SU(2) electrons at fillings 1/3, 4/5 and 4/3 of a Landau level that is 90% n = 1 and 10% n = 0, near a stronger dielectric

Electrons with two degenerate flavours on the infinite plane are confined to a Landau level that is 90% n = 1 and 10% n = 0, with ν particles per flux quantum. Lengths are in magnetic lengths ℓ, and energies in e²/ℓ. A half-space with 9 times the host's permittivity begins at distance 0.3, which gives each unit charge an image −0.8. The pair potential is v(r) = 1/r − 0.8/√(r² + 0.36), with transform v̂(k) = 2π(1 − 0.8 exp(−0.6k))/k. The level's form factor is F = 1 − (9/20)x, with x = k². We bound ε, the least interaction energy per particle less the uniform mean field, over all flavour states, in this projected model.

Bounds are rounded outwards: lower ones and their terms down, and upper ones (the trial states' energies) up. Gaps and percentages come from the printed numbers.

The guiding centres Rⱼ have a structure factor s = ⟨|Σⱼ exp(ik·Rⱼ)|²⟩/N ≥ 0, averaged over angles and without the mean density's peak. Write x = k² and [f] = ∫s f exp(−x/2) dx. A particle has on average aₘ = 2ν − 2(−1)ᵐ + [Lₘ] ≥ 0 partners of relative angular momentum m, with Laguerre's Lₘ(x). Swapping a pair's flavours gives −(−1)ᵐ, so the SU(2) generators' structure factor, also nonnegative, has moments [Lₘ]′ = 3 − (3/2)aₘ for even m and −3 + (1/2)aₘ for odd m. Pairs of holes can't be negative in number either, so aₘ ≥ 12 − 12/ν for odd m and 4 − 4/ν for even m. With U = (1 − (9/20)x)² v̂/(4π), ε = ε₀ + [U]/2, where ε₀ = −½∫U exp(−x/2) dx = −0.20897, rounded down. Since s ≥ 0, any W ≤ U has [W] ≤ [U], and any Y ≥ 0 has [Y] ≥ 0. A certificate is a W whose moment the constraints bound from below. Interval arithmetic proves each inequality for all x > 0.

ν = 1/3.
W = 0.085L₀ + 0.017L₁ + 0.066L₂ + 0.006L₃ = 0.174 − 0.167x + 0.084x²/2 − 0.006x³/6 ≤ U

x | 0.5 | 1 | 2.5 | 4 | 7 | 9.5 | 15
U | 0.2024 | 0.0848 | 0.0034 | 0.1214 | 0.7307 | 1.521 | 3.934
W | 0.1009 | 0.0480 | 0.0034 | 0.1140 | 0.7200 | 1.521 | 3.744

So [W] = 0.256 − 0.348ν + 0.085a₀ + 0.017a₁ + 0.066a₂ + 0.006a₃, and ε ≥ −0.20897 + 0.07000 = −0.13897.

ν = 4/5.
W = 0.04815L₀ + 0.0526L₂ + 0.0023L₃ = 0.10305 − 0.1121x + 0.0595x²/2 − 0.0023x³/6 ≤ U
Y = 0.0001L₀ ≥ 0

x | 0.5 | 1 | 2 | 2.7 | 4 | 7 | 10 | 15
U | 0.2024 | 0.0848 | 0.0023 | 0.0099 | 0.1214 | 0.7307 | 1.705 | 3.934
W | 0.0544 | 0.0203 | −0.0052 | 0.0097 | 0.1061 | 0.6446 | 1.574 | 3.822
Y | 0.0001 | 0.0001 | 0.0001 | 0.0001 | 0.0001 | 0.0001 | 0.0001 | 0.0001

So [W] − [Y]′ = 0.1966 − 0.2061ν + 0.0483a₀ + 0.0526a₂ + 0.0023a₃, and ε ≥ −0.20897 + 0.01586 = −0.19311.

ν = 4/3.
W = 0.05L₀ + 0.056L₂ + 0.003L₃ = 0.109 − 0.121x + 0.065x²/2 − 0.003x³/6 ≤ U

x | 0.5 | 1 | 2 | 2.9 | 4 | 7 | 10 | 16.3
U | 0.2024 | 0.0848 | 0.0023 | 0.0194 | 0.1214 | 0.7307 | 1.705 | 4.617
W | 0.0566 | 0.0200 | −0.0070 | 0.0192 | 0.1130 | 0.6830 | 1.649 | 4.606

So [W] ≥ 0.03033 + 0.05(a₀ − 1) + 0.056(a₂ − 1) + 0.003(a₃ − 3), and ε ≥ −0.20897 + 0.01516 = −0.19381.

Upper bounds come from Hartree–Fock states with full flavours and one partly filled. Uniform occupation f of a flavour gives its particles fε₀. Two crystals that converged poorly are left out.

State | ν = 1/3 | ν = 4/5 | ν = 4/3
uniform occupation | −0.0696 | −0.1671 | −0.1741
stripes | −0.1141 (period 4.6) | −0.1786 (period 5) | −0.1852 (period 4.6)
triangular Wigner crystal | −0.1213 | −0.1816 (of holes) | −0.1870
triangular crystal of 2-particle bubbles | −0.1124 | −0.1749 (of holes) | −0.1848

Optimized lower bounds follow, first from the pair constraints up to a given m, and last with one group of them left out.

Constraints | ν = 1/3 | ν = 4/5 | ν = 4/3 | Time
s ≥ 0 alone | −0.2090 | −0.2090 | −0.2090 | –
m ≤ 1 | −0.2090 | −0.2090 | −0.2090 | 0.05 s
m ≤ 3 | −0.1390 | −0.1928 | −0.1938 | 0.07 s
m ≤ 5 | −0.1390 | −0.1910 | −0.1935 | 0.07 s
m ≤ 7 | −0.1390 | −0.1910 | −0.1934 | 0.1 s
m ≤ 11 | −0.1387 | −0.1909 | −0.1933 | 0.1 s
m ≤ 15 | −0.1386 | −0.1909 | −0.1931 | 0.2 s
m ≤ 19 | −0.1386 | −0.1907 | −0.1931 | 0.2 s
m ≤ 19 without aₘ ≥ 0 | −0.2090 | −0.2090 | −0.1931 | –
m ≤ 19 without the flavour channel | −0.1386 | −0.1909 | −0.1935 | –
m ≤ 19 without hole pairs | – | – | −0.2090 | –

With gaps relative to the best trial energy:
At ν = 1/3, −0.1386 ≤ ε ≤ −0.1213 (14%); at maximal polarization, the pair constraints of the one partly filled flavour give ε ≥ −0.1373.
At ν = 4/5, −0.1907 ≤ ε ≤ −0.1816 (5.0%); at maximal polarization, the pair constraints of the one partly filled flavour give ε ≥ −0.1831.
At ν = 4/3, −0.1931 ≤ ε ≤ −0.1870 (3.3%); at maximal polarization, the pair constraints of the one partly filled flavour give ε ≥ −0.1911.

The first amplitudes at the relaxations' optima are uncertified, and 0 means under 0.0005.

m | 0 | 1 | 2 | 3 | 4 | 5 | 6 | 7
pseudopotential Vₘ | 0.224 | 0.123 | 0.151 | 0.0753 | 0.0577 | 0.0492 | 0.0439 | 0.0400
ν = 1/3: aₘ with pair constraints | 0 | 0 | 0 | 0 | 0.49 | 5.37 | 0.11 | 0
in the best trial state | 0 | 0.28 | 0 | 1.40 | 0 | 2.08 | 0 | 1.52
ν = 4/5: aₘ with pair constraints | 0 | 2.88 | 0 | 1.41 | 4.08 | 0.43 | 0.24 | 4.56
in the best trial state | 0 | 3.00 | 0 | 3.04 | 0 | 3.18 | 0 | 3.35
ν = 4/3: aₘ with pair constraints | 1.00 | 4.04 | 1.00 | 3.25 | 3.10 | 3.71 | 1.00 | 4.39